Boundary terms in a cluster bound for the Kondo lattice model on a two-dimensional net with four-rings, hexagons and three sites per cell at n = 1

Spin-½ electrons move on an infinite two-dimensional lattice with sites A, B and C in each cell. Each site i also has a localized spin ½, labelled i′. Each cell's bonds, with the far end's cell offset in brackets, are of five types:
  α: A–C
  β: B–C
  γ: A–B(0,1)
  δ: C–C(0,1)
  ζ: B–C(1,1)
Coordination numbers are 2 for A, 3 for B, and 5 for C.

  H = −Σ_bonds t T_ij + Σ_sites J_K S_i·S_i′,

with T_ij = Σ_σ (c†_iσ c_jσ + h.c.) and S_i the spin at i. Here t = 1 and J_K = 1. There is n = 1 electron per site, and e is the ground-state energy per site.

Take the clusters I = A00 C00 B01 C01 and II = A00 B01 C01 C12, with sites numbered 1 to 4 in that order. Sites are named by position, so B10 is site B of cell (1,0). Which equalities between the means of equivalent operators raise their lower bound on e most, starting from equal weights?

Bounds are rounded outwards (lower ones down, upper ones up). Gaps and percentages come from the printed numbers.

Averaging a ground state over the lattice's symmetries keeps its energy and gives equivalent terms equal means. So if a cluster operator h has the same total coefficient, for each type of term, as one cell of H, then 3e = ⟨h⟩, which is at least the lowest level λ of h over all sectors of particle number and Sᶻ. Particle–hole symmetry makes a chemical potential unnecessary. A cluster's means refer to the lowest state of h, or to a mixture if there are several. Cluster I has the bonds α 12, β 34, γ 13, δ 24. Cluster II has the bonds β 23, γ 12, ζ 24. Equal weights on all their symmetric copies give
  h on I = −(T_12 + T_24) − 0.5(T_13 + T_34) + 0.5(S_1·S_1′ + S_3·S_3′) + 0.25(S_2·S_2′ + S_4·S_4′),
  h on II = −0.5(T_12 + T_23) − T_24 + 0.5(S_1·S_1′ + S_2·S_2′) + 0.25(S_3·S_3′ + S_4·S_4′),
and, adding the two λ, e ≥ −2.2234. The largest sector has 346 states. Some of the means that should agree are (uncertified)
  S_1·S_1′ in I −0.432, S_1·S_1′ in II −0.669;
  S_3·S_3′ in I −0.645, S_2·S_2′ in II −0.073;
  S_2·S_2′ in I −0.051, S_4·S_4′ in I −0.158, S_3·S_3′ in II −0.632, S_4·S_4′ in II −0.116;
  T_34 in I 0.546, T_23 in II 0.749;
  T_13 in I 0.507, T_12 in II 0.648.

Upper bounds come from trial states. Uncorrelated sites, filled at random so as to minimize just the on-site terms, have energy −0.75. A Fermi sea among frozen local spins (hardly any net spin) gives e ≤ −1.5451. Separate strips holding 4/5 of the bonds, in matrix-product states of bond dimension 50, give e ≤ −1.4691. A gap is the distance from a lower bound to −1.5451, relative to the energy −0.75 + 1.5451 = 0.7951 gained over the uncorrelated sites.

If operators F and G are equivalent in the lattice, a multiple of F − G may be added to h, and the best one forces ⟨F⟩ = ⟨G⟩. We write q_i = n_i − 1, X_ij = Σ_σ (c†_iσ c_jσ + h.c.)(n_i,−σ − ½) and S_ij = ½ c†_i σ c_j + h.c. (σ being the Pauli matrices). For the five types of operator whose means disagree most, among simple ones on up to three orbitals, imposing just the most violated relation gives
  S_2·S_2′ in I − S_3·S_3′ in II, with mean 0.581: e ≥ −2.1871;
  S_2·S_2′ in II − S_3·S_3′ in I, with mean 0.572: e ≥ −2.1482;
  S_1′·S_14 in I − S_1′·S_13 in II, with mean 0.515: e ≥ −2.2089;
  q_2² in II − q_3² in I, with mean 0.362: e ≥ −2.1773;
  q_2² in I − q_3² in II, with mean 0.351: e ≥ −2.1997.
Each step below makes such trials and keeps the best, reoptimizing all coefficients. An arrow is a translation, and ~ another symmetry.
step | F | G | their sites | ⟨F⟩, ⟨G⟩ before | both after | lower bound | its rise as a share of the starting gap
1 | S_2·S_2′ in II | S_3·S_3′ in I | B01 → B01 | −0.073, −0.645 | −0.142 | −2.1482 | 11%
2 | S_4·S_4′ in I | S_3·S_3′ in II | C01 → C01 | −0.141, −0.640 | −0.311 | −2.1210 | 4.0%
3 | S_1·S_1′ in I | S_1·S_1′ in II | A00 → A00 | −0.320, −0.671 | −0.491 | −2.0891 | 4.7%
4 | q_2² in II | q_3² in I | B01 → B01 | 0.476, 0.204 | 0.471 | −2.0844 | 0.7%
5 | T_12 in II | T_13 in I | A00 B01 → A00 B01 | 0.842, 0.529 | 0.736 | −2.0798 | 0.7%
6 | T_23 in II | T_34 in I | B01 C01 → B01 C01 | 0.904, 0.634 | 0.795 | −2.0762 | 0.5%
7 | X_41 in I | X_31 in II | C01 A00 → C01 A00 | 0.171, 0.025 | 0.168 | −2.0748 | 0.2%
8 | X_14 in I | X_13 in II | A00 C01 → A00 C01 | 0.284, 0.014 | 0.281 | −2.0720 | 0.4%
9 | q_2² in I | q_3² in II | C00 → C01 | 0.464, 0.359 | 0.461 | −2.0714 | 0.1%
10 | q_3² in II | q_4² in I | C01 → C01 | 0.461, 0.406 | 0.437 | −2.0693 | 0.3%
11 | S_3·S_3′ in II | S_4·S_4′ in II | C01 → C12 | −0.151, −0.227 | −0.189 | −2.0677 | 0.2%
12 | S_2′·S_13 in II | S_3′·S_14 in I | B01 A00 C01 → B01 A00 C01 | 0.002, −0.092 | −0.085 | −2.0676 | 0.01%

At step 2 the largest mismatch, 0.545 between S_2′·S_3′ in II and S_3′·S_4′ in I, would have gained 0.0003, against 0.0272 for the one kept. Steps 4, 7, 8, 9, 10 and 12 bring in operators that h did not contain. Rounded to three decimals, the final certificate adds to h
  0.478(S_2·S_2′ in II − S_3·S_3′ in I) + 0.362(S_4·S_4′ in I − S_3·S_3′ in II) + 0.477(S_1·S_1′ in I − S_1·S_1′ in II) + 0.107(q_2² in II − q_3² in I) + 0.095(T_12 in II − T_13 in I) + 0.039(T_23 in II − T_34 in I) + 0.028(X_41 in I − X_31 in II) + 0.031(X_14 in I − X_13 in II) + 0.313(q_2² in I − q_3² in II) + 0.299(q_3² in II − q_4² in I) + 0.124(S_3·S_3′ in II − S_4·S_4′ in II) + 0.013(S_2′·S_13 in II − S_3′·S_14 in I).
With 0, 1, 2, … electrons the lowest levels are about −0.09, −2.07, −3.49, −3.805, −3.804, −3.805, −3.49, −2.07, −0.09 on I; 0.09, −1.57, −2.361, −2.398, −2.398, −2.398, −2.361, −1.57, 0.09 on II. The proved minima give e ≥ [−3.8046 − 2.3982]/3 = −2.0676.

Optimizing the weights of H's terms imposes 7 relations and gives −2.0794. Whole families (on any orbitals, primed or not), with P_ij = c†_i↑ c†_i↓ c_j↓ c_j↑ + h.c., Y_ij = Σ_σ (c†_iσ c_jσ + h.c.)(n_i,−σ − n_j,−σ)² and R_kij = c†_k↑ c†_k↓ (c_i↓ c_j↑ + c_j↓ c_i↑) + h.c., add to that:
family | more relations | lower bound | share of that gap closed
+ q_i² | 5 | −2.0691 | 1.9%
+ q_k² S_i·S_j | 30 | −2.0695 | 1.9%
+ X_ij | 2 | −2.0764 | 0.6%
+ S_i·S_j | 12 | −2.0781 | 0.2%
+ q_i² q_j² | 3 | −2.0786 | 0.1%
+ S_k·S_ij | 4 | −2.0789 | 0.1%
+ the families on up to two orbitals together | 30 | −2.0660 | 2.5%
+ the families on up to three orbitals together | 68 | −2.0644 | 2.8%
The single families' largest mismatches at the optimized weights are q_2² in II 0.476 against q_3² in I 0.234; q_3² S_3′·S_4′ in I −0.135 against q_2² S_2′·S_3′ in II −0.305; X_41 in I 0.186 against X_31 in II 0.053; S_1′·S_4 in I −0.209 against S_1′·S_3 in II −0.302; q_1² q_3² in II 0.135 against q_1² q_4² in I 0.089; S_4′·S_14 in I 0.281 against S_3′·S_13 in II 0.078.
The families P_ij, R_kij, q_i q_j, q_k T_ij, Y_ij and q_k² T_ij, with twelve relations in all, gain next to nothing alone and have no row. The last row took 17 s from a warm start, and the twelve chosen relations reach 98% of its gain over their starting point.

The gap 0.5193 of the best bound splits among the terms of H by the difference of their uncertified means:
term | coefficient per site | mean in the bound | in the best trial state | part of the gap
S_i·S_i′ on A | 1/3 | −0.4865 | −0.0966 | 0.1300
S_i·S_i′ on B | 1/3 | −0.1211 | −0.0670 | 0.0180
S_i·S_i′ on C | 1/3 | −0.1815 | −0.0595 | 0.0407
T_ij on α bonds | −1/3 | 0.9294 | 0.9365 | −0.0024
T_ij on β bonds | −1/3 | 0.7800 | 0.6916 | 0.0295
T_ij on γ bonds | −1/3 | 0.6699 | 1.1747 | −0.1683
T_ij on δ bonds | −1/3 | 1.3876 | 0.5958 | 0.2639
T_ij on ζ bonds | −1/3 | 1.6370 | 1.0137 | 0.2078
These approximate parts add up to 0.5192.

Result: −2.0644 ≤ e ≤ −1.5451, a gap of 65%. The lower bound comes from adding the families on up to three orbitals together, by a separate certificate that is not shown.